Raising a lower bound a few pairs of Majorana operators at a time: two C–H σ bonds of propiolactone with its C3–H6 and C3–H7 bonds stretched to 1.55 Å

Propiolactone (C₃H₄O₂, SMILES O=C1CCO1, with its heavy atoms numbered from the left), with its C3–H6 and C3–H7 bonds stretched from 1.09 to 1.55 Å. We keep 4 electrons in 4 localized RHF/6-31G orbitals, and freeze the other 34. Filled in the mean field: 1 = σ(C3–H6), 2 = σ(C3–H7). Empty: 3 = σ*(C3–H6), 4 = σ*(C3–H7).

Let a_p and b_p remove an up and a down electron from orbital p, and E_pq = a_p†a_q + b_p†b_q. Then H = Σ h_pq E_pq + ½ Σ (pq|rs) (E_pq E_rs − δ_qr E_ps) is defined by these rounded integrals, with h_pq = h_qp and (pq|rs) = (qp|rs) = (rs|pq). Any others are set to zero. That can drop small repulsion integrals, apart from their mean field, which we add to h. With that and the rounding, this H is only a model of the active space. Energies are in millihartree.
h11 = −1774, h22 = −1774, h33 = −1343, h44 = −1343, h12 = −108, h13 = −182, h14 = −52, h23 = −52, h24 = −182, h34 = −30
(11|11) = 549, (11|22) = 336, (11|33) = 540, (11|44) = 342, (22|22) = 549, (22|33) = 342, (22|44) = 540, (33|33) = 571, (33|44) = 352, (44|44) = 571
(12|12) = 16, (13|13) = 161, (14|14) = 16, (23|23) = 16, (24|24) = 161, (34|34) = 17
(11|12) = 20, (11|23) = 26, (11|24) = 91, (22|12) = 20, (22|13) = 91, (22|14) = 26, (33|12) = 15, (33|23) = 23, (33|24) = 99, (44|12) = 15, (44|13) = 99, (44|14) = 23
(13|24) = 47

Number the spin orbitals so that c_p = a_p and c_(p+4) = b_p. Take the Majorana operators x_j = c_j† + c_j and w_j = c_j† − c_j, the second without its usual factor of i, to keep everything real. They all anticommute, and x_j† = x_j, w_j† = −w_j, x_j² = 1 and w_j² = −1. The occupation of spin orbital j is (1 − x_j w_j)/2. Then H is the average of this sum and its image under the exchange of up and down, j ↔ j + 4:
−3415.5 + 378 x1w1 + 58 x1w2 − 8 x1w3 + 14.5 x1w4 − 58 w1x2 + 8 w1x3 − 14.5 w1x4 + 378 x2w2 + 14.5 x2w3 − 8 x2w4 − 14.5 w2x3 + 8 w2x4 − 79.5 x3w3 + 30 x3w4 − 30 w3x4 − 79.5 x4w4 + 160 x1w1x2w2 + 13 x1w1x2w3 + 45.5 x1w1x2w4 − 13 x1w1w2x3 − 45.5 x1w1w2x4 + 189.5 x1w1x3w3 + 163 x1w1x4w4 + 137.25 x1w1x5w5 + 10 x1w2x5w5 − 10 w1x2x5w5 + 168 x1w1x6w6 + 13 x1w1x6w7 + 45.5 x1w1x6w8 − 13 x1w1w6x7 − 45.5 x1w1w6x8 + 270 x1w1x7w7 + 171 x1w1x8w8 + 45.5 x1x2w2w3 + 13 x1x2w2w4 − 23.5 x1x2w3w4 + 7.5 x1w2x3w3 + 23.5 x1w2w3x4 + 7.5 x1w2x4w4 + 4 x1w2x5w6 − 8 x1w2w5x6 + 10 x1w2x6w6 + 7.5 x1w2x7w7 + 7.5 x1w2x8w8 + 49.5 x1w3x4w4 + 40.25 x1w3x5w7 − 80.5 x1w3w5x7 + 45.5 x1w3x6w6 + 23.5 x1w3x6w8 − 23.5 x1w3w6x8 + 49.5 x1w3x8w8 + 4 x1w4x5w8 − 8 x1w4w5x8 + 13 x1w4x6w6 + 11.5 x1w4x8w8 − 45.5 w1x2w2x3 − 13 w1x2w2x4 − 7.5 w1x2x3w3 + 23.5 w1x2x3w4 − 7.5 w1x2x4w4 + 4 w1x2w5x6 − 10 w1x2x6w6 − 7.5 w1x2x7w7 − 7.5 w1x2x8w8 − 23.5 w1w2x3x4 − 49.5 w1x3x4w4 + 40.25 w1x3w5x7 − 45.5 w1x3x6w6 − 23.5 w1x3x6w8 + 23.5 w1x3w6x8 − 49.5 w1x3x8w8 + 4 w1x4w5x8 − 13 w1x4x6w6 − 11.5 w1x4x8w8 + 163 x2w2x3w3 + 189.5 x2w2x4w4 + 137.25 x2w2x6w6 + 171 x2w2x7w7 + 270 x2w2x8w8 + 49.5 x2x3w3w4 + 4 x2w3x6w7 − 8 x2w3w6x7 + 11.5 x2w3x7w7 + 40.25 x2w4x6w8 − 80.5 x2w4w6x8 + 49.5 x2w4x7w7 − 49.5 w2x3w3x4 + 4 w2x3w6x7 − 11.5 w2x3x7w7 + 40.25 w2x4w6x8 − 49.5 w2x4x7w7 + 167.5 x3w3x4w4 + 142.75 x3w3x7w7 + 176 x3w3x8w8 + 4.25 x3w4x7w8 − 8.5 x3w4w7x8 + 4.25 w3x4w7x8 + 142.75 x4w4x8w8

E₀ is the lowest energy of this finite-basis H for N↑ = 2 up and N↓ = 2 down electrons. ⟨H⟩ is linear in the moments, the expectation values of products of Majorana operators. As H is real, we can take the state to be real. Then products that are minus their own adjoint have moment zero, and so do those that change N↑ by an odd number. We also average the state over the exchange, so that images have the same moment. Minimizing ⟨H⟩ over all values of the moments that meet a chosen set of necessary conditions is a semidefinite program, and gives a lower bound (the moment or sum-of-squares hierarchy, or bootstrap).

The conditions that we impose are:
- Box bounds: every moment is within ±1.
- The square O†O has ⟨O†O⟩ ≥ 0 for every real combination O of the operators in a chosen basis, so that their moment matrix ⟨A†B⟩ is positive semidefinite. The basis can hold 1 and any product of two Majorana operators. The matrix has two blocks: mixed, for those that change N↑ by one, and same-spin, for the others. A moment enters the program when it first appears in H or in a condition, so a larger basis can bring new unknowns. So we test a candidate on the known part of its matrix, leaving out the operators whose products with it are new moments.
- Sum rules: ⟨(2N↑ − 4)P⟩ = ⟨(2N↓ − 4)P⟩ = 0 for every operator P that the basis can hold, where 2N↑ = 4 − x1w1 − x2w2 − x3w3 − x4w4 and 2N↓ = 4 − x5w5 − x6w6 − x7w7 − x8w8.

This H is small enough to diagonalize, so we do that first. To make a trial state, we take the main kets of the exact lowest state, and optimize and round their amplitudes. This trial state, which we don't normalize, gives an upper bound. Its kets give the occupations of the spin orbitals, whose creators stand in that order.
ψ = 200|11001100⟩ − 33|01100110⟩ − 33|10011001⟩ + 6|00110011⟩ − 5|00111100⟩ + 5|10010110⟩ + 5|01101001⟩ − 5|11000011⟩ − 2|10101010⟩ − 2|01101010⟩ − 2|10100110⟩ − 2|01011001⟩ − 2|10010101⟩ − 2|01010101⟩
Its energy is U ≈ −4745.026, and its correlation energy, counted from its first ket, is 59. By the gap we mean U minus the lower bound, and by a gain or loss a rise or fall of the lower bound. We also use E₀ to judge our progress and decide when to stop.

We start with these operators in the basis:
Block same-spin: 1
The bound is then −6522.

At each step we look for single operators or small groups that would rule out the current minimizer, and shortlist them, mainly by cheap estimates that use ψ. We try each candidate by solving again, and keep the one that raises the bound most per operator. Those that we show or work through are picked afterwards: the winner, and a sample that favours large gains and violations. Choices are made before rounding, and ties or very near ties are broken arbitrarily. Gains, losses and computed bounds follow from the rounded gaps, so a very small gain or loss shows as zero. Moments, matrix entries, weights and other diagnostics are each rounded from unrounded values, so they can disagree in the last digits, or show as zero when small. Numbers are computed in floating point unless they are called proved. Proved bounds are rounded outwards, and the windows between them come from the printed numbers, as do percentages. By the minimizer we mean the optimal moments, taken near their analytic centre if they aren't unique.

In tables, O combines the new operators, and perhaps some already in the basis, so that its square has a negative average at the minimizer.

Steps 1 to 17, showing only what we keep:
step | gap | add | O | ⟨O†O⟩ | in ψ | gain
1 | 1777 | x1w1, x8w8 | x1w1 − x8w8 + 1 | −3.0 | 1.0 | 218
2 | 1559 | x1x2 | x1w1 + 0.7 x1x2 + 0.7 | −0.82 | 0.65 | 86
3 | 1473 | x3w3, x6w6 | x3w3 − x6w6 − 1 | −3.0 | 1.0 | 193
4 | 1280 | x2w4 | x2w4 + x3w3 − x8w8 | −3.0 | 1.2 | 105
5 | 1175 | w6x8 | x1w1 + x3w3 − w6x8 | −2.8 | 1.0 | 120
6 | 1055 | x5w7 | x5w7 − x6w6 − 1 | −3.0 | 1.1 | 139
7 | 916 | w1x3 | w1x3 − x6w6 − x8w8 | −2.8 | 1.0 | 160
8 | 756 | w3w4 | w3w4 + 0.7 x2w4 − 0.7 x3w3 | −0.94 | 2.0 | 84
9 | 672 | w2w4 | w2w4 − 0.9 x1x2 + 0.9 x2w4 | −1.8 | 0.92 | 79
10 | 593 | w2x4 | w1x3 + w2x4 − x5w7 | −2.8 | 2.2 | 105
11 | 488 | x6w8 | w1x3 − 0.9 x5w7 − 0.9 x6w8 | −1.8 | 1.9 | 60
12 | 428 | w1w3 | w1w3 + 0.7 x1x2 − 0.7 w1x3 | −0.76 | 0.66 | 56
13 | 372 | x1w3 | x1w3 + 0.6 w1w3 + 0.6 x5w7 + 0.6 x8w8 | −1.4 | 0.56 | 50
14 | 322 | x1w2 | x6w6 + 0.8 x1w2 + 0.8 | −1.3 | 0.76 | 42
15 | 279.8 | w1x4 | w1x4 − x6w6 − x8w8 | −2.9 | 1.0 | 36.5
16 | 243.3 | w5x7 | w5x7 − x8w8 + 0.6 w1x3 + 0.6 | −1.5 | 1.2 | 33.9
17 | 209.4 | x5w8 | x1w1 + x3w3 − x5w8 | −2.9 | 1.0 | 25.1

The dual solution is a certificate: it writes ⟨H⟩ as the bound plus nonnegative terms, such as weighted squares. A term's slack is its value in ψ, so the slacks add up to the gap and show where the bound, or ψ, falls short. In a tight certificate, an operator's square can therefore have a large weight only if the operator nearly annihilates ψ. A certificate's split into squares isn't unique, so squares that we quote in different places can come from different splits.

Step 18. The gap is 184.3. We try 30 candidates, and show 10.
The off-diagonal moments that lower the minimizer's energy most, relative to ψ, are ⟨x1w3x4w4⟩ = −0.36 (0.00 in ψ; coefficient 49.5 in ⟨H⟩, counting every term with this moment), ⟨w1x3x4w4⟩ = 0.34 (0.00 in ψ; coefficient −49.5 in ⟨H⟩) and ⟨w2x4x7w7⟩ = 0.28 (0.00 in ψ; coefficient −49.5 in ⟨H⟩).
add | O | ⟨O†O⟩ | in ψ | gain
w1x2, w1w2 | x1x2 + x1w2 + w1x2 + w1w2 | −7.3 | 0.02 | 11.1
x2w2 | x2w2 + x6w6 + 1 | −2.7 | 1.2 | 23.3
x2w3, w2x3 | x2w3 − w2x3 − x6w6 − x8w8 | −7.8 | 3.8 | 45.8
x4w4 | x3w3 + x4w4 − 1 | −2.7 | 1.0 | 23.3
x5w5 | x5w5 + x6w6 + 1 | −2.7 | 1.0 | 24.1
x5x7 | w5x7 + 0.9 x5x7 + 0.8 x6w6 − 0.7 x1w1 + 0.3 x5w8 | −0.48 | 0.33 | 4.1
x6w7 | x1w1 + x3w3 + x6w7 | −2.9 | 1.0 | 23.5
x6w7, w6x7 | x1w1 + x3w3 + x6w7 − w6x7 | −7.8 | 3.8 | 48.6
x7w7 | x7w7 + x8w8 − 1 | −2.7 | 1.0 | 24.1
x2x6, x2w6, w2x6 | x2x6 + x2w6 + w2x6 | −2.7 | 1.2 | 16.6
We keep x6w7 and w6x7. The new certificate has x6w7 in the square of x1w1 + 0.88 x3w3 − 0.38 x8w8 + 0.12 x6w7 + …, with weight 56, and its cross terms with x6w7 supply all of the coefficient 11.5 of ⟨x2w3x7w7⟩ in ⟨H⟩.

Step 19. The gap is 135.7. We try 30 candidates, and show 7.
Terms with most slack, taking at most one from each block: 10(1 + ⟨x2w2x6w6⟩) has 20; 9.4(1 + ⟨x1w1x5w5⟩) has 19.
Off the diagonal, the energy is lowered most by ⟨x1w3x4w4⟩ = −0.36 (0.00 in ψ; coefficient 49.5 in ⟨H⟩), ⟨w1x3x4w4⟩ = 0.35 (0.00 in ψ; coefficient −49.5 in ⟨H⟩) and ⟨x1w4x6w6⟩ = −1 (0.00 in ψ; coefficient 13 in ⟨H⟩).
The minimizer has ⟨x2w2x3w3⟩ = −0.10 (−0.89 in ψ), ⟨x2w2⟩ = −0.92 and ⟨x3w3⟩ = 0.91. For O = w6w7 + 0.7 x6w7 − 0.7 w6x7,
⟨O†O⟩ = 1.98 + 1.4⟨x2w2⟩ − 1.4⟨x3w3⟩ − 0.98⟨x2w2x3w3⟩ = 1.98 − 1.29 − 1.27 + 0.10 = −0.48, against 0.21 in ψ.
Adding w6w7 would bring in 4 new moments. It gains 5.9.
Other candidates:
add | O | ⟨O†O⟩ | in ψ | gain
x1x4 | w1x4 + 0.7 x1x4 − 0.7 x5w8 | −0.50 | 0.63 | 8.8
w1w4 | w1x4 − 0.7 w1w4 − 0.7 x5w8 | −0.50 | 0.63 | 11.7
x2w2 | x2w2 + x6w6 + 1 | −2.7 | 1.2 | 20.5
x5w5 | x1w1 + x5w5 + 1 | −2.7 | 1.2 | 21.9
x7w7 | x3w3 + x7w7 − 1 | −2.7 | 1.2 | 21.9
x2x6, x2w6, w2x6 | x2x6 + x2w6 + w2x6 | −2.7 | 1.2 | 16.5
We keep x5w5. The new certificate has x5w5 in the square of w2w4 − 0.68 x1w1 − 0.53 x5w5 − 1.46 + …, with weight 9.5.

Step 20. The gap is 113.8. We try 29 candidates, and show 7.
The minimizer has ⟨x2w2x6w6⟩ = −1 (0.99 in ψ) and ⟨x2w2⟩ = −0.91. For O = x2x6 + x2w6 + w2x6,
⟨O†O⟩ = 3 + 4⟨x2w2⟩ + 2⟨x2w2x6w6⟩ = 3.00 − 3.64 − 2.00 = −2.64, against 1.2 in ψ.
Adding x2x6, x2w6 and w2x6 would constrain ⟨x2w2x6w6⟩, whose box-bound term has slack 20. They gain 16.5.
Other candidates:
add | O | ⟨O†O⟩ | in ψ | gain
x2w2 | x2w2 + x6w6 + 1 | −2.7 | 1.2 | 20.3
x2w3 | x2w3 + 0.7 w2x4 + 0.6 x2w4 + 0.6 x6w7 − 0.5 w6x7 | −0.49 | 2.1 | 4.8
x2w3, w2w3 | x2w3 + 0.7 w2w3 + 0.7 x6w7 | −0.70 | 0.63 | 20.2
x2x4 | x2w4 − 0.9 x2x4 − 0.9 w2x4 + 0.9 w2w4 + 0.7 x6w8 − 0.1 w1x3 | −0.036 | 0.026 | 3.7
x4w4 | x4w4 + x8w8 − 1 | −2.6 | 1.2 | 20.3
x5x8 | x5w8 − 0.7 w1x4 − 0.7 x5x8 | −0.50 | 0.63 | 4.9
We keep x2w2. To see why x2w2 and the constant go together, note that x2w2|11001100⟩ = −|11001100⟩. So this ket of ψ is annihilated by x2w2 + 1. Its square averages to 0.11 in ψ, against 1.0 for x2w2 alone. The new certificate has x2w2 in the square of x3w3 + 0.99 x1w1 + 0.84 x2w2 + 1.39 + …, with weight 8.7.

Step 21. The gap is 93.5. We try 30 candidates, and show 9.
Terms with most slack: the square of x3w3 + 0.84 x1w1 − 0.56 x6w6 − 0.54 x8w8 + … with weight 58 has 11; 8.5(1 − ⟨x3w4w7x8⟩) has 9; 8.0(1 − ⟨x1w2w5x6⟩) has 8.
(a) The minimizer has ⟨x2w3x6w7⟩ = −1 (−0.02 in ψ; coefficient 4 in ⟨H⟩) and ⟨x2w2⟩ = −0.90. For O = x2w3 + 0.7 w2w3 + 0.7 x6w7,
⟨O†O⟩ = 1.98 + 1.4⟨x2w2⟩ + 1.4⟨x2w3x6w7⟩ = 1.98 − 1.26 − 1.40 = −0.68, against 0.63 in ψ.
Adding x2w3 and w2w3 would bring in the new moments ⟨x1w4x6w7⟩ and ⟨w1x2w3x4⟩, and constrain ⟨x2w3w6x7⟩ and ⟨x2w3x6w7⟩, whose box-bound terms have slack 8 + 4 = 12. They gain 18.9, and separately they gain 3.6 and 2.9.
(b) The minimizer has ⟨w1x2x7w7⟩ = −1 (0.00 in ψ; coefficient −7.5 in ⟨H⟩), ⟨x1w2w5x6⟩ = 1 (−0.01 in ψ; coefficient −8 in ⟨H⟩), ⟨x1w2⟩ = −0.09, ⟨w1x2⟩ = 0.09, ⟨x3w3⟩ = 0.90 and ⟨x1w2x3w3⟩ = 0.04. For O = w5x6 + 0.9 x3w3 − 0.7 x1w2 − 0.6,
⟨O†O⟩ = 2.66 + 1.8⟨w1x2x7w7⟩ − 1.4⟨x1w2w5x6⟩ − 1.2⟨w1x2⟩ − 1.26⟨x1w2x3w3⟩ − 1.08⟨x3w3⟩ + 0.84⟨x1w2⟩ = 2.66 (diagonal) − 4.41 (cross terms) = −1.75, against 1.6 in ψ.
Adding w5x6 would bring in 5 new moments, and constrain ⟨x1w2w5x6⟩, ⟨w1x2x5w5⟩, ⟨w1x2x6w6⟩ and ⟨w1x2x7w7⟩, whose box-bound terms have slack 8 + 1 + 1 + 1 = 11. It gains 11.6.
Gains from other candidates: w1x2 → 6.3; w1w2 → 5.8; w1w4 → 11.6; x3x4 → 7.5; x6x8 → 3.4; w6w7 → 5.4; x3x8, w3x8 and w4w7 → 4.8.
We keep w5x6. The new certificate has w5x6 in the square of x1w2 + 0.9 x1x2 − 0.29 w5x6 + 0.74 + …, with weight 14, and its cross terms with w5x6 supply all of the coefficient −8 of ⟨x1w2w5x6⟩ in ⟨H⟩.

Step 22. The gap is 81.9. We try 30 candidates, and show 10.
Off the diagonal, the energy is lowered most by ⟨x3w4w7x8⟩ = 1 (−0.01 in ψ; coefficient −8.5 in ⟨H⟩), ⟨x2w3w6x7⟩ = 1 (0.02 in ψ; coefficient −8 in ⟨H⟩), ⟨x3w4⟩ = −0.24 (0.00 in ψ; coefficient 30 in ⟨H⟩) and ⟨w3x4⟩ = 0.24 (0.00 in ψ; coefficient −30 in ⟨H⟩).
The minimizer has ⟨x1w4w5x8⟩ = 0.85 (0.02 in ψ; coefficient −8 in ⟨H⟩) and ⟨x4w4⟩ = 0.90. For O = w1x4 − 0.7 w1w4 − 0.7 x5w8,
⟨O†O⟩ = 1.98 − 1.4⟨x4w4⟩ − 1.4⟨x1w4w5x8⟩ = 1.98 − 1.26 − 1.19 = −0.47, against 0.63 in ψ.
Adding w1w4 gains 11.7.
Other candidates:
add | O | ⟨O†O⟩ | in ψ | gain
x1x4 | w1x4 + 0.7 x1x4 − 0.7 x5w8 | −0.48 | 0.63 | 7.3
w1x2, x5w6 | x1w2 − w1x2 + x5w6 − w5x6 | −4.6 | 0.48 | 10.0
x2w3 | x2w3 + 0.7 x2w4 + 0.7 w2x4 + 0.6 x6w7 − 0.5 w6x7 | −0.59 | 2.1 | 3.7
x2x4 | x2w4 − w2x4 − 0.9 x2x4 + 0.9 w2w4 + 0.4 x6w8 − 0.33 w6x8 | −0.025 | 0.043 | 3.6
w2x3, w2w3 | w2x3 − 0.7 w2w3 − 0.7 x6w7 | −0.69 | 0.63 | 20.1
w2w3 | x2w4 + w2x4 + 0.8 x1w3 + 0.8 w1x3 + 0.3 w2w3 | −0.061 | 0.090 | 3.0
x3x4 | x3w3 + 0.8 x1w1 + 0.7 x3x4 − 0.7 w3w4 | −0.35 | 0.15 | 7.6
x5w6 | x5w6 + 0.9 x1w2 − 0.8 w5x6 | −1.1 | 1.0 | 5.5
w3x7, w3w7, x4w8 | w3x7 − 0.7 w3w7 + 0.7 x4w8 | −0.69 | 0.67 | 4.9
We keep w1w4. Note that w1w4|11001100⟩ = w1x4|11001100⟩. So this ket of ψ is annihilated by w1w4 − w1x4. Its square averages to 0.11 in ψ, against 1.0 for w1w4 alone. The new certificate has w1w4 in the square of w1w3 − 0.94 w1w4 + 0.93 w1x4 − 0.84 w1x3 + …, with weight 17, and its cross terms with w1w4 supply 27 of the coefficient 30 of ⟨x3w4⟩ in ⟨H⟩.

Step 23. The gap is 70.2. We try 30 candidates, and show 13.
(a) The minimizer has ⟨x2w3w6x7⟩ = 1 (0.02 in ψ; coefficient −8 in ⟨H⟩) and ⟨x3w3⟩ = 0.91. For O = w2x3 − 0.7 w2w3 − 0.7 x6w7,
⟨O†O⟩ = 1.98 − 1.4⟨x3w3⟩ − 1.4⟨x2w3w6x7⟩ = 1.98 − 1.27 − 1.40 = −0.69, against 0.63 in ψ.
Adding w2x3 and w2w3 would bring in the new moments ⟨x1w4w6x7⟩ and ⟨w1x2w6x7⟩, and constrain ⟨x2w3w6x7⟩ and ⟨w2x3w6x7⟩, whose box-bound terms have slack 8 + 4 = 12. They gain 14.7, and separately they gain 2.8 and 0.6.
(b) The minimizer has ⟨x3w4w7x8⟩ = 1 (−0.01 in ψ; coefficient −8.5 in ⟨H⟩). For O = w3x7 − 0.7 w3w7 + 0.7 x4w8,
⟨O†O⟩ = 1.98 − 1.4⟨x3w3⟩ − 1.4⟨x3w4w7x8⟩ = 1.98 − 1.27 − 1.40 = −0.69, against 0.67 in ψ.
Adding w3x7, w3w7 and x4w8 would constrain ⟨x3w4w7x8⟩, whose box-bound term has slack 9. They gain 4.8.
Gains from other candidates: x1w4 → 6.2; w1x2 and x5w6 → 10.5; x2x3 and x2w3 → 13.1; x2x3, x2w3 and w2x3 → 16.5; x2w3 → 3.6; x2w3, w2x3 and w2w3 → 19.5; x3x4 → 2.1; x5w6 → 5.5; w5w8 → 1.7; w6w7 → 3.7; w6w8 → 0.5.
We keep w2x3 and w2w3. Note that w2x3|11001100⟩ = w2w3|11001100⟩. So this ket of ψ is annihilated by w2x3 − w2w3. Its square averages to 0.11 in ψ, against 1.0 for w2x3 alone. The new certificate has w2x3 in the square of w2x3 − 0.99 w2w3 − 0.67 x1w3 + 0.55 w2w4 + …, with weight 21.

Step 24. The gap is 55.5. We try 29 candidates, and show 8.
Terms with most slack: 8.5(1 − ⟨x3w4w7x8⟩) has 9; 4.3(1 + ⟨x3w4x7w8⟩) has 4.3.
(a) The minimizer has ⟨w1x2w5x6⟩ = −1 (0.01 in ψ; coefficient 4 in ⟨H⟩), ⟨x1w1x2w2⟩ = 0.86 and ⟨x1w2w5x6⟩ = 0.36. For O = w1x2 − 0.8 x1w2 + 0.8 w5x6,
⟨O†O⟩ = 2.28 − 1.6⟨x1w1x2w2⟩ + 1.6⟨w1x2w5x6⟩ − 1.28⟨x1w2w5x6⟩ = 2.28 − 1.38 − 1.60 − 0.46 = −1.16, against 0.87 in ψ.
Adding w1x2 would bring in the new moments ⟨x1w4w5x6⟩ and ⟨w1x2x6w7⟩, and constrain ⟨w1x2w5x6⟩, whose box-bound term has slack 4. It gains 3.8.
(b) The minimizer has ⟨x1w2x5w6⟩ = −1 (0.01 in ψ; coefficient 4 in ⟨H⟩). For O = x5w6 + 0.8 x1w2 − 0.8 w5x6,
⟨O†O⟩ = 2.28 + 1.6⟨x1w2x5w6⟩ − 1.6⟨x1w1x2w2⟩ − 1.28⟨x1w2w5x6⟩ = 2.28 − 1.60 − 1.38 − 0.46 = −1.16, against 0.87 in ψ.
Adding x5w6 would bring in the new moment ⟨w1x4x5w6⟩, and constrain ⟨x1w2x5w6⟩, whose box-bound term has slack 4. It gains 5.2.
Gains from other candidates: x1w4 → 4.2; w1x2 and x5w6 → 9.5; x2x3 → 0.9; x2w3 → 4.8; x5x8 → 1.0; x3x8, w4x7 and w4w7 → 5.0.
We keep x5w6. Note that x5w6|11001100⟩ = w5x6|11001100⟩. So this ket of ψ is annihilated by x5w6 − w5x6. Its square averages to 0.21 in ψ, against 1.0 for x5w6 alone.

Step 25. The gap is 50.3. We try 29 candidates.
Off the diagonal, the energy is lowered most by ⟨x3w4w7x8⟩ = 1 (−0.01 in ψ; coefficient −8.5 in ⟨H⟩), ⟨x2w4w6x8⟩ = 0.39 (0.32 in ψ; coefficient −80.5 in ⟨H⟩) and ⟨x1w3w5x7⟩ = 0.38 (0.32 in ψ; coefficient −80.5 in ⟨H⟩).
As a check, we then solve for each operator not yet in block same-spin, with these gains: x1x3 → 1.9; x1x4 → 1.3; x1w4 → 4.8; w1x2 → 4.3; w1w2 → 1.4; x2x3 → 1.1; x2w3 → 5.3; x2x4 → 1.3; x3x4 → 0.4; x3w4 → 0.0; w3x4 → 0.0; x4w4 → 0.0; x5x6 → 0.6; x5x7 → 0.7; x5x8 → 0.8; w5w6 → 0.1; w5w7 → 0.7; w5x8 → 3.1; w5w8 → 0.6; x6x7 → 1.4; x6x8 → 0.1; w6w7 → 1.1; w6w8 → 0.3; x7w7 → 0.0; x7x8 → 0.0; x7w8 → 0.0; w7x8 → 0.0; w7w8 → 0.0.
The best of these is also the best of our candidates. We keep x2w3. Note that x2w3|11001100⟩ = −w2w3|11001100⟩. So this ket of ψ is annihilated by x2w3 + w2w3. Its square averages to 0.11 in ψ, against 1.0 for x2w3 alone. The new certificate has x2w3 in the square of w1w3 + 0.94 x1w3 + 0.59 w2w3 + 0.45 x2w3 + …, with weight 42.

Step 26. The gap is 45.0. We try 29 candidates, and show 7.
(a) The minimizer has ⟨w1x4w5x8⟩ = −1 (−0.02 in ψ; coefficient 4 in ⟨H⟩) and ⟨x4w4⟩ = 0.91. For O = w1x4 − 0.7 w1w4 + 0.7 w5x8,
⟨O†O⟩ = 1.98 − 1.4⟨x4w4⟩ + 1.4⟨w1x4w5x8⟩ = 1.98 − 1.27 − 1.40 = −0.69, against 0.63 in ψ.
Adding w5x8 would constrain ⟨w1x4w5x8⟩, whose box-bound term has slack 3.9. It gains 3.0.
(b) The minimizer has ⟨w1x2w5x6⟩ = −1 (0.01 in ψ; coefficient 4 in ⟨H⟩), ⟨x1w1x2w2⟩ = 0.95 and ⟨x1w2w5x6⟩ = 0.37. For O = w1x2 − 0.8 x1w2 + 0.8 w5x6,
⟨O†O⟩ = 2.28 − 1.6⟨x1w1x2w2⟩ + 1.6⟨w1x2w5x6⟩ − 1.28⟨x1w2w5x6⟩ = 2.28 − 1.52 − 1.60 − 0.47 = −1.31, against 0.87 in ψ.
Adding w1x2 would bring in the new moment ⟨x1w4w5x6⟩, and constrain ⟨w1x2w5x6⟩, whose box-bound term has slack 4.0. It gains 5.3.
Gains from other candidates: x3w4 and w7x8 → 5.4; x5x8 → 0.6; w5w8 → 0.5; w3x7, w3w7 and x4w8 → 5.1; w3w8, x4x7 and x4w7 → 5.1.
We keep w1x2.

Step 27. The gap is 39.7. We try 30 candidates, and show 6.
add | O | ⟨O†O⟩ | in ψ | gain
x1w4 | x1w4 + 0.7 w1w4 + 0.7 x5w8 | −0.71 | 0.63 | 3.4
x3w4, w3x4, x7w8 | x3w4 − w3x4 + x7w8 | −2.8 | 1.2 | 9.3
x3w4, x7w8, w7x8 | x3w4 + x7w8 − w7x8 | −2.8 | 1.2 | 10.9
w5x8 | w1x4 − 0.7 w1w4 + 0.7 w5x8 | −0.70 | 0.63 | 2.9
w5w8 | x5w8 + 0.9 w5w8 + 0.6 x2w3 + 0.6 w2x3 − 0.3 w1x4 | −0.10 | 0.28 | 0.4
w3x7, w3w7, x4w8 | w3x7 − 0.7 w3w7 + 0.7 x4w8 | −0.71 | 0.67 | 5.1
We keep x3w4, x7w8 and w7x8.

Step 28. The gap is 28.82. We try 27 candidates, and show 6.
Off the diagonal, the energy is lowered most by ⟨x2w4w6x8⟩ = 0.39 (0.32 in ψ; coefficient −80.5 in ⟨H⟩), ⟨x1w3w5x7⟩ = 0.38 (0.32 in ψ; coefficient −80.5 in ⟨H⟩) and ⟨w3x4w7x8⟩ = −1 (0.01 in ψ; coefficient 4.25 in ⟨H⟩).
add | O | ⟨O†O⟩ | in ψ | gain
x1x4 | w1x4 + 0.5 x1x4 − 0.5 w1w4 − 0.4 x5w8 | −0.033 | 0.20 | 0.94
x1w4 | x1w4 + 0.7 w1w4 + 0.7 x5w8 | −0.70 | 0.63 | 3.58
w3x4 | w3x4 − 0.8 x3w4 + 0.8 w7x8 | −1.2 | 0.87 | 5.06
w5x8 | w1x4 − 0.7 w1w4 + 0.7 w5x8 | −0.70 | 0.63 | 2.80
x6x7 | x5w7 + w5x7 + x6x7 + 0.7 w6x7 − 0.4 x6w7 + 0.3 w2x3 | −0.039 | 0.14 | 0.44
x1w8, w4x5, w4w5 | w4x5 + 0.7 x1w8 + 0.7 w4w5 | −0.70 | 0.63 | 2.37
We keep w3x4. The new certificate has w3x4 in the square of w3x4 − 0.95 x3w4 − 0.94 x7w8 + 0.93 w7x8 + …, with weight 2.3, and its cross terms with w3x4 supply all of the coefficient 4.25 of ⟨w3x4w7x8⟩ in ⟨H⟩.

Step 29. The gap is 23.76. We try 27 candidates, and show 8.
Terms with most slack: 4.0(1 + ⟨x1w4x5w8⟩) has 3.9; 4.0(1 + ⟨w1x4w5x8⟩) has 3.9; the square of w2w3 + 0.75 x1w1 + 0.69 x3w3 − 0.56 x6w6 + … with weight 25 has 3.4.
(a) The minimizer has ⟨x1w4x5w8⟩ = −1 (−0.02 in ψ; coefficient 4 in ⟨H⟩) and ⟨x1w1⟩ = −0.92. For O = x1w4 + 0.7 w1w4 + 0.7 x5w8,
⟨O†O⟩ = 1.98 + 1.4⟨x1w1⟩ + 1.4⟨x1w4x5w8⟩ = 1.98 − 1.29 − 1.40 = −0.71, against 0.63 in ψ.
Adding x1w4 gains 4.05.
(b) For O = x1w8 + 0.7 w1w8 + 0.7 w4x5,
⟨O†O⟩ = 1.98 + 1.4⟨x1w1⟩ + 1.4⟨x1w4x5w8⟩ = 1.98 − 1.29 − 1.40 = −0.71, against 0.63 in ψ.
Adding x1w8, w1w8 and w4x5 gains 2.38.
Gains from other candidates: w1w2 → 0.40; x2x3 → 0.94; x2x4 → 0.70; w5w6 → 0.22; w5x8 → 2.88; w1x5, w1w5 and x4x8 → 2.38.
We keep x1w4.

If a square averages to −v at the minimizer, forcing it up to zero should raise the bound by about kv²/2, where k is its stiffness. A new operator often gains more than that, since it allows other squares too. One extra solve gives the stiffness of every square: 1/k = gᵀ(∇²Φ)⁻¹g, where g is the gradient of that average with respect to the independent moments, and Φ = −μ Σ log det is the interior-point solver's barrier, summed over the blocks and scalar inequalities, at the central path's point with μ = gap/200. These estimates can be a poor guide, so we leave them out at steps where box bounds account for much of the gap.

Step 30. The gap is 19.71. We try 26 candidates, and show 10.
Off the diagonal, the energy is lowered most by ⟨x2w4w6x8⟩ = 0.39 (0.32 in ψ; coefficient −80.5 in ⟨H⟩), ⟨x1w3w5x7⟩ = 0.38 (0.32 in ψ; coefficient −80.5 in ⟨H⟩) and ⟨w1x4w5x8⟩ = −1 (−0.02 in ψ; coefficient 4 in ⟨H⟩).
add | lowest eigenvector of the enlarged matrix | eigenvalue −v | eigenvector's square in ψ | k | kv²/2 | gain
x1x4 | 0.5 w1x4 + 0.5 x1x4 − 0.3 x1w4 − 0.3 w1w4 + … | −0.043 | 0.10 | 620 | 0.57 | 0.88
w1w2 | 0.6 w3w4 + 0.4 w1w2 − 0.3 x3w4 − 0.3 w3x4 + … | −0.026 | 0.12 | 16 | 0.01 | 0.18
x2x3 | 0.5 x2x3 + 0.4 w2x3 − 0.4 x2w3 − 0.3 w2w3 + … | −0.040 | 0.10 | 500 | 0.40 | 0.68
w5w7, x6x8 | 0.5 x6x8 − 0.4 w5w7 − 0.3 x6w8 − 0.3 x5w7 + … | −0.032 | 0.027 | 420 | 0.22 | 0.51
w5x8 | 0.7 w1x4 + 0.6 w5x8 − 0.4 w1w4 + 0.2 x5w8 + … | −0.42 | 0.24 | 150 | 13 | 2.98
w5w8 | 0.5 x5w8 + 0.5 w5w8 − 0.4 w1x4 − 0.2 x1w4 + … | −0.013 | 0.086 | 130 | 0.01 | 0.02
x7x8 | 0.5 x8w8 − 0.5 x7x8 + 0.3 w7x8 + 0.3 x6w6 + … | −0.012 | 0.086 | 60 | <0.01 | 0.05
x1w5, w1w5, x4x8 | 0.7 w1w5 + 0.5 x4x8 + 0.5 x1w5 | −0.36 | 0.35 | 290 | 19 | 2.40
x1x8, w1x8, x4w5 | 0.7 w1x8 + 0.5 x4w5 + 0.5 x1x8 | −0.36 | 0.35 | 290 | 19 | 2.40
w1x8, x4x5, x4w5 | 0.7 x4w5 + 0.5 w1x8 + 0.5 x4x5 | −0.36 | 0.35 | 290 | 19 | 2.40
We keep w5x8.

Step 31. The gap is 16.73. We try 17 candidates, and show 7.
Terms with most slack: the square of w1w4 − w2w3 − 0.91 x1w1 + 0.87 x6w6 + … with weight 7.2 has 4.1.
Gains from some candidates: x1x3 → 0.41; x1x4 → 0.68; x2x3 → 0.68; x2x4 → 0.41; x3x4 → 0.14; w5w6 and w7w8 → 0.01; x6x7 → 0.08.
A larger group can help where its members can't. So when progress is slow, we may also add many of a block's operators at once, and repeatedly drop those that the certificate needs least. Of the groups along the way that are small enough for one step (never over 14) and keep over 15% of the gain that the pruning starts with, we take the one that gains most per operator. Blocks that lack fewer than four operators are left out. A dash means that the operators added gain too little to be worth pruning, or that pruning left no such group. In block mixed the pruning starts from only 40 of the missing operators.
block | missing operators | gain from all | group left by pruning | its gain | per operator
same-spin | 20 | 0.92 | – | – | –
mixed | 64 | 13.72 | x1x5, w1x5, w1w5, x2x6, x2w6, w2x6, w2w6, x3x7, x3w7 | 6.56 | 0.73
We keep x1x5, w1x5, w1w5, x2x6, x2w6, w2x6, w2w6, x3x7 and x3w7.

Step 32. The gap is 10.17. We try 30 candidates, and show 7.
Terms with most slack: the square of w1w4 + 0.57 x2w4 + 0.55 x1w4 − 0.49 w1x4 + … with weight 30 has 3.3; the square of w1x5 + 0.89 x3w7 + 0.88 x2w6 + 0.88 w2x6 + … with weight 3.3 has 1.3.
The minimizer has ⟨x2w2x6w6⟩ = 0.86 (0.99 in ψ), ⟨x2w4w6x8⟩ = 0.366 (0.32 in ψ; coefficient −80.5 in ⟨H⟩) and ⟨x2w2⟩ = −0.921. For O = w2x6 + 0.5 x2x6 + 0.5 w2w6 + 0.4 x4w8,
⟨O†O⟩ = 1.66 + 2⟨x2w2⟩ − 0.8⟨x2w4w6x8⟩ + 0.5⟨x2w2x6w6⟩ = 1.660 − 1.842 − 0.293 + 0.430 = −0.045, against 0.014 in ψ.
Adding x4w8 would bring in the new moments ⟨w2w4x6x8⟩ and ⟨w3w4x7x8⟩, and give the enlarged matrix the lowest eigenvalue −0.067, whose eigenvector's square has stiffness 570, which suggests a gain of 1.3. It gains 2.29.
Gains from other candidates: x1x4 → 0.59; w1w2 → 0.12; x1x6 and w1x6 → 0.24; w2x5 and w2w5 → 0.29; w3w7 → 0.73; w4w8 → 2.10.
We keep x4w8.

Step 33. The gap is 7.88. We try 31 candidates, and show 11.
The minimizer has ⟨w2w4x6x8⟩ = 0.21 (0.32 in ψ; coefficient 0 in ⟨H⟩), ⟨w2x4w6x8⟩ = −0.358 (−0.32 in ψ; coefficient 40.25 in ⟨H⟩), ⟨x2w2⟩ = −0.92 and ⟨x4w4⟩ = 0.92. For O = w2w6 + x4x8 + 0.7 x2w6 − 0.7 x4w8,
⟨O†O⟩ = 2.98 + 2⟨w2x4w6x8⟩ + 1.4⟨x2w2⟩ − 1.4⟨x4w4⟩ + 0.98⟨w2w4x6x8⟩ = 2.980 − 0.716 − 1.288 − 1.288 + 0.206 = −0.106, against 0.016 in ψ.
Adding x4x8 would bring in the new moments ⟨x1x4x5x8⟩, ⟨x2x4x6x8⟩ and ⟨x3x4x7x8⟩, and give eigenvalue −0.11 and stiffness 270, so we expect 1.6. It gains 1.22.
Gains from other candidates: x1x3 and x5x7 → 1.09; x1x4 → 0.95; x2x4 and w6w8 → 1.06; x5x8 → 0.24; w5w6 → 0.29; x6x7 → 0.59; x6x8 → 0.99; w3x7 → 0.23; w4x8 → 0.23; w4w8 → 1.10.
We keep x4x8.

Step 34. The gap is 6.66. We try 30 candidates, and show 10.
Terms with most slack: the square of x6w6 + 0.93 x8w8 − 0.86 x3w3 − 0.72 x1w1 + … with weight 20 has 1.5; the square of w1x5 + 0.59 w1w5 + 0.41 x1x5 + 0.4 w2w6 + … with weight 30 has 0.5.
Off the diagonal, the energy is lowered most by ⟨x2w4w6x8⟩ = 0.345 (0.319 in ψ; coefficient −80.5 in ⟨H⟩), ⟨x1w3w5x7⟩ = 0.343 (0.319 in ψ; coefficient −80.5 in ⟨H⟩), ⟨x1w3x5w7⟩ = −0.349 (−0.319 in ψ; coefficient 40.25 in ⟨H⟩) and ⟨w1x3w5x7⟩ = −0.349 (−0.319 in ψ; coefficient 40.25 in ⟨H⟩).
add | eigenvector | −v | in ψ | k | kv²/2 | gain
x1x4 | 0.5 x1w4 − 0.5 x1x4 + 0.4 w1w4 − 0.4 w1x4 + … | −0.065 | 0.039 | 340 | 0.72 | 0.77
w1w2 | 0.5 w1w2 + 0.4 x1w2 + 0.4 w1x2 + 0.4 x1x2 + … | −0.046 | 0.0065 | 170 | 0.18 | 0.30
x2x3 | 0.5 x2w3 − 0.5 x2x3 + 0.4 w2w3 − 0.4 w2x3 + … | −0.065 | 0.038 | 370 | 0.78 | 0.83
x5x6, w5w6 | 0.5 x5w6 + 0.5 w5w6 + 0.4 x5x6 + 0.4 w5x6 + … | −0.046 | 0.0069 | 170 | 0.18 | 0.35
w5w6 | 0.5 w5w6 − 0.4 x5w5 − 0.4 x3w3 − 0.3 x2w2 + … | −0.025 | 0.017 | 180 | 0.06 | 0.29
x6x8 | 0.5 x6x8 − 0.4 x6w8 − 0.3 x2w4 + 0.3 w6x8 + … | −0.017 | 0.023 | 650 | 0.09 | 0.34
x1w5 | 0.6 w1w5 + 0.5 x1w5 + 0.5 w1x5 + 0.4 x1x5 + … | −0.012 | 0.0060 | 1900 | 0.14 | 0.14
x1w6 | 0.7 w1x5 + 0.4 x1x5 + 0.4 w2w6 + 0.05 x1w6 + … | −0.0025 | 0.0092 | 9500 | 0.03 | 0.06
w3w7 | 0.6 w3w7 + 0.5 x2x6 + 0.4 x4x8 − 0.3 x3w7 + … | −0.11 | 0.014 | 13 | 0.08 | 0.53
w4w8 | 0.6 w4w8 + 0.5 x1x5 + 0.4 x3x7 + 0.3 w1x5 + … | −0.11 | 0.014 | 11 | 0.07 | 0.49
We keep x2x3. The new certificate has x2x3 in the square of x6w6 − 0.99 x3w3 + 0.98 x8w8 + 0.44 x2x3 + …, with weight 20.

With 48 operators added, the bound is −4750.86 and the gap is 5.83. We stop here to keep the program small.

Gains from completing one block: same-spin → 2.17; mixed → 2.96.
Putting every allowed operator into the basis would leave a gap of 1.169.

To see which of the first 18 choices still matter, we take each out of the final basis in turn:
operators | gain when added | loss if removed now
x1w1, x8w8 | 218 | 182.5
x1x2 | 86 | 0.06
x3w3, x6w6 | 193 | 146.8
x2w4 | 105 | 37.3
w6x8 | 120 | 2.96
x5w7 | 139 | 29.5
w1x3 | 160 | 16.70
w3w4 | 84 | 0.02
w2w4 | 79 | 40.2
w2x4 | 105 | 11.55
x6w8 | 60 | 29.3
w1w3 | 56 | 41.3
x1w3 | 50 | 40.6
x1w2 | 42 | 0.14
w1x4 | 36.5 | 0.88
w5x7 | 33.9 | 2.91
x5w8 | 25.1 | 3.63
x6w7, w6x7 | 48.6 | 4.18

A cheaper search takes the candidate with the highest score per operator at each step, without trying the others. Let −v be the lowest eigenvalue that the candidate's block would have at the minimizer, and s the average in ψ of that eigenvector's square. From the same start, each score picks up to 13 operators, and stops sooner if it finds no candidate that fits. These are its picks, and the gap after each:
By the violation v: x1w4, w1x2 and x6w6 → 1738; x1w2 → 1722; x5w5 → 1623; x2w3 → 1592; x1w1 → 1343; w2x3 → 1310; w2x4 → 1243; x3w3 → 1021; x7w7 → 938; w1x4 → 908; x1w3 → 815.
By the relative violation v/(v + s): x5w5 and x6w6 → 1774; x3w3 → 1556; x4w4 → 1339; x1w3 → 1283; w1x3 → 1247; x6w7 → 1195; w6x7 → 1174; x1w4 → 1121; w1x4 → 1101; x1x4 → 1052; w1w4 → 1039; x1w2 → 940.
By their product v²/(v + s): x1w4, x2w2 and x5w8 → 1722; w5x6 → 1713; x1w1 → 1705; x5w6 → 1595; x6w7 → 1554; x8w8 → 1332; w6x7 → 1300; x7w7 → 1066; w5x8 → 1030; x3w3 → 991; w6x8 → 888.
The search above left 428 after 13 operators.

The sum-of-squares certificate for the conditions that we chose, rounded to rational numbers and verified in exact arithmetic, proves E₀ ≥ −4750.86. These are some of its main squares:
weight | operator | slack
161 | w2w4 + 0.63 x2w4 − 0.44 w2x4 − 0.25 x6w6 + … | 0.6
154 | w1w3 + 0.62 x1w3 − 0.45 w1x3 + 0.26 x8w8 + … | 0.6
39 | w1x5 + 0.55 w1w5 + 0.42 x1x5 + 0.27 x3w7 + … | 0.5
37 | x6w6 − 0.96 x3w3 + 0.92 x8w8 − 0.86 x1w1 + … | 0.7
21 | w2w6 + 0.54 x2w6 + 0.48 w2x6 + 0.46 x4x8 + … | 0.3
15 | x2w4 + w2x4 + 0.64 w1w4 + 0.62 w2w3 + … | 0.5

With the trial state, we have proved −4750.86 ≤ E₀ ≤ −4745.02, a window of 5.84, or 10% of ψ's correlation energy. Our earlier diagonalization gave E₀ ≈ −4745.19, so the lower bound is off by 5.67 and the upper by 0.17.